The head of the 1 ← 0 band of ⁹Be⁸¹Br

For the ²Σ⁺ state of ⁹Be⁸¹Br, with electron spin ignored, let ρ = r/(1.99 Å) > 0 be the scaled bond length and z = 1 − 1/ρ. At rotational quantum number J, in cm⁻¹,

H_J = 0.525(−d²/dρ² + J(J + 1)/ρ²) + V, V = 226800z² − 172000z³ − 174000z⁴ − 120000z⁵ + 3000000z⁶.

The constant B = 0.525 belongs to the reduced mass 8.109 u. V was fitted to CCSD(T)/def2-TZVPP energies from 1.71 to 2.43 Å (rms error 2 cm⁻¹ about its unrounded minimum) and made to keep a single well outside that range; the rounded numbers define H_J.

Its eigenvalues are E(v, J), v = 0, 1, …. The R branch has lines R(J) = E(1, J + 1) − E(0, J). Find a J at which they stop rising and turn back, and prove it. All claims are about this model, not about experiment.

Bounds, including derived ones, are rounded outwards (lower ones down, upper ones up). Widths come from the rounded bounds, not all of which are printed.

An uncertified grid solution has rotational constants B₀ = 0.522887 and B₁ = 0.518660. With m = J + 1 the lines are then near 682.36 + 1.041547m − 0.004227m², highest at J ≈ 122.2. The centrifugal term −4Dm³, with D = 0.525²/226800 = 1.22×10⁻⁶, moves this to 103.3, and the grid's own lines peak at J = 103. A proof needs opposite signs for

R(103) − R(102) = E(1, 104) − E(1, 103) − E(0, 103) + E(0, 102),
R(104) − R(103) = E(1, 105) − E(1, 104) − E(0, 104) + E(0, 103).

Upper bounds alone decide neither. Sharp lower bounds up to v = 1 need a rough one on v = 2. Sturm's theorem gives V ≥ 174000(z + 0.005)² − 20 on z < 1. This Kratzer potential has the exact levels 174000·1.005²·(1 − g/n²) − 20, with g = 174000/0.525 = 331428.571 and n = v + ½ + √(g + (J + ½)²). Hence E(2, 102) ≥ 6827.1 (n = 587.251932), E(2, 103) ≥ 6928.4 (n = 587.428048), E(2, 104) ≥ 7030.5 (n = 587.605821) and E(2, 105) ≥ 7133.5 (n = 587.785248).

At J = 104, the 2 functions ρ^(642.5 + k) exp(−623ρ), k = 0, 1, have Ritz values θ = 5909.891, 6546.076, rounded up. The residuals (H − θᵢ)φᵢ of the Ritz vectors have the Gram matrix

G ≈ [87.75, −31.18; −31.18, 331.5].

The distances to 7030.5 are d = 1121, 484.4. Lehmann's lower bounds are the eigenvalues of the matrix form of Temple's formula,

θᵢδᵢⱼ − Gᵢⱼ/√(dᵢdⱼ) ≈ [5909.813, 0.042; 0.042, 6545.392],

namely E(0, 104) ≥ 5909.812 and E(1, 104) ≥ 6545.391.

The table's first two rows take their upper bounds from ρ^642.5 to ρ^643.5, times exp(−623ρ), and each later row adds one power at either end. Widths of enclosures are relative to 2B = 1.05, the spacing of lines near the band's origin. Bounds that are not printed are kept to 7 decimals. Lehmann's times leave out optimizing the Kratzer potential and the exponents.

lower bounds | width of E(0, 104) | width of E(1, 104) | R(103) − R(102) | R(104) − R(103) | time
Kratzer | 3200% | 8680% | [−125, 125] | [−125, 125] | 200 ms
Lehmann, 2 functions | 7.5% | 65% | [−0.9, 0.9] | [−0.8, 0.9] | 20 ms
Lehmann, 4 functions | 0.058% | 63% | [−0.7, 0.7] | [−0.7, 0.7] | 30 ms
Lehmann, 6 functions | 0.0026% | 0.042% | [0.00661, 0.00760] | [−0.00488, −0.00399] | 30 ms
Lehmann, 8 functions | 9.5×10⁻⁶% | 0.0014% | [0.007073, 0.007100] | [−0.004470, −0.004435] | 40 ms
Lehmann, 10 functions | 9.5×10⁻⁶% | 1.9×10⁻⁵% | [0.0070878, 0.0070884] | [−0.0044511, −0.0044506] | 40 ms

Both signs are first decided with 6 functions. The last row gives

J | E(0, J) | E(1, J + 1) | R(J)
102 | [5704.0712886, 5704.0712887] | [6443.4544452, 6443.4544454] | [739.3831565, 739.3831568]
103 | [5806.5124802, 5806.5124803] | [6545.9027249, 6545.9027251] | [739.3902446, 739.3902449]
104 | [5909.8450840, 5909.8450841] | [6649.2308779, 6649.2308780] | [739.3857938, 739.3857940]

So the R branch of ⁹Be⁸¹Br turns back at J = 103, about 57.0 cm⁻¹ above the band's origin. The rigid estimate 122.2 is 19 lines too late, and the corrected one, 103.3, names the right line.

Gaps and ratios use the printed bounds unless stated. Intermediate decimals and uncertified values are each rounded from full precision, but the formula for the lines and both estimates of J use the printed constants.